Completing the square for H₆⁵⁺ as a flat double fork

Nucleus 1 (charge 1) is at (0,0,0.4); nucleus 2 (charge 1) is at (0,0,−0.4); nuclei 3,4 (charge 1) are at height z = 1.2, 0.5 from the z axis, at azimuths 0° and 180°; nuclei 5,6 (charge 1) are at height z = −1.2, 0.5 from the z axis, at azimuths 0° and 180°. They are held fixed. An electron in ℝ³, at distances r₁, …, r₆ from them, has H = −½Δ − 1/r₁ − … − 1/r₆ in atomic units. We bound its ground energy E from below by an inequality that holds point by point.

Bounds are rounded outwards (lower ones down, upper ones up). Gaps, and the percentages of them closed, come from the printed numbers.

For any real vector field F, ‖∇ψ + Fψ‖² ≥ 0 shows that E is at least the infimum of W = V + ½div F − ½|F|², V being H's potential. With unit vectors uᵢ pointing away from the nuclei, div uᵢ = 2/rᵢ. So F = u₁ + u₂ + u₃ + u₄ + u₅ + u₆ cancels V exactly, but reaches |F| = 6 far away and proves only E ≥ −18.

The point group D₂h makes the sites within {1,2} and {3–6} equivalent. The distances are
site | to 1 | to 2 | to 3 | to 4 | to 5 | to 6
1 | 0 | 0.8 | 0.943 | 0.943 | 1.68 | 1.68
3 | 0.943 | 1.68 | 0 | 1 | 2.4 | 2.6

Keep those cusps but let F = Σ fᵢuᵢ weaken with tᵢ = rᵢ/(rᵢ + 1.2). Then V + ½div F = Σ [(fᵢ − Zᵢ)/rᵢ + ½uᵢ·∇fᵢ], Zᵢ being the charges. Tuning the coefficients, and then searching among round ones nearby, gives
f₁ = 1 − 1.5t₁ + 3t₁t₂ + 1.5t₁(t₃+t₄) + t₁(t₅+t₆),
f₃ = 1 − 2.5t₃ − 4t₃² + 0.5t₃t₁ + t₃t₄ + 1.5t₃t₅ − 0.5t₃t₆,
and the others by symmetry. Far away every t is 1, so Σ fᵢ = 2×7.5 + 4×(−3) = 3 and W = −4.5. At some nearer points, in floating point, with W from the two rounded columns before it:
point | all tᵢ | all fᵢ | V + ½div F | ½F² | W
centroid | 0.25 0.25 0.52 0.52 0.52 0.52 | 1.46 1.46 −0.78 −0.78 −0.78 −0.78 | −4.447 | 0.000 | −4.447
midway 1–3 | 0.28 0.51 0.28 0.41 0.63 0.64 | 1.66 1.98 0.31 −0.28 −1.44 −1.37 | −4.273 | 0.288 | −4.561
midway 3–4 | 0.40 0.57 0.29 0.29 0.67 0.67 | 1.98 2.32 0.26 0.26 −1.64 −1.64 | −4.084 | 0.581 | −4.665
midway 1–5 | 0.41 0.17 0.57 0.60 0.41 0.48 | 1.68 1.39 −1.08 −1.14 −0.24 −0.58 | −4.034 | 0.790 | −4.824
midway 3–5 | 0.35 0.35 0.50 0.57 0.50 0.57 | 1.77 1.77 −0.65 −0.97 −0.65 −0.97 | −3.713 | 1.147 | −4.860
At a nucleus W stays finite, but can depend on the direction of approach: −4.64 ± 0.28 at 1 and −4.34 ± 0.32 at 3. The lowest value that a search finds is −4.931, at the distances 0.43, 0.95, 1.0, 1.0, 1.8, 1.8 from the nuclei. Points prove nothing between them, so interval arithmetic covers space, up to symmetry, with about 80000 boxes, and proves W ≥ −4.94 in all of them and beyond. Hence E ≥ −4.94.

W is concave in the coefficients, so tuning them is a convex problem. The proved floors below come from unrounded coefficients, tuned with a penalty on their size and a margin far away to spare boxes; the last column is the optimum without those, on sample points and uncertified. If ten million boxes give no proof, the penalty is raised, and the table counts only the last try. Gaps are measured from the top of −4.7128 ≤ E ≤ −4.7110, which 17 Sturmian shells give in 2.7 s.
terms in fᵢ | coefficients | E ≥ | gap/(−E) | boxes | time | optimum
tᵢ | 2 | −5.93 | 26% | 7000 | 1.1 s | −5.91
up to tᵢ² | 4 | −5.36 | 14% | 8000 | 0.5 s | −5.34
up to tᵢ⁴ | 8 | −5.2 | 10% | 3000000 | 8.3 s | −5.18
up to tᵢ², tᵢtⱼ | 12 | −4.82 | 2.3% | 1000000 | 8.9 s | −4.81
up to tᵢ³, tᵢtⱼ | 14 | −4.777 | 1.4% | 1000000 | 12 s | −4.775
up to tᵢ⁴, tᵢtⱼ, tᵢ²tⱼ, tᵢtⱼ² | 32 | −4.751 | 0.85% | 2000000 | 17 s | −4.720

From the optimum −5.34, two more powers of tᵢ close 25% of the gap, and the products tᵢtⱼ instead close 84%. Leaving out one product and its symmetric partners lowers the optimum −4.81 to −4.86 for t₃t₆ (2.6 apart), −4.85 for t₁t₂ (0.8 apart), −4.85 for t₁t₃ (0.943 apart), −4.85 for t₁t₅ (1.68 apart) and −4.84 for t₃t₅ (2.4 apart), but widens the fourth row's optimal gap by under a fifth for t₃t₄ (1 apart).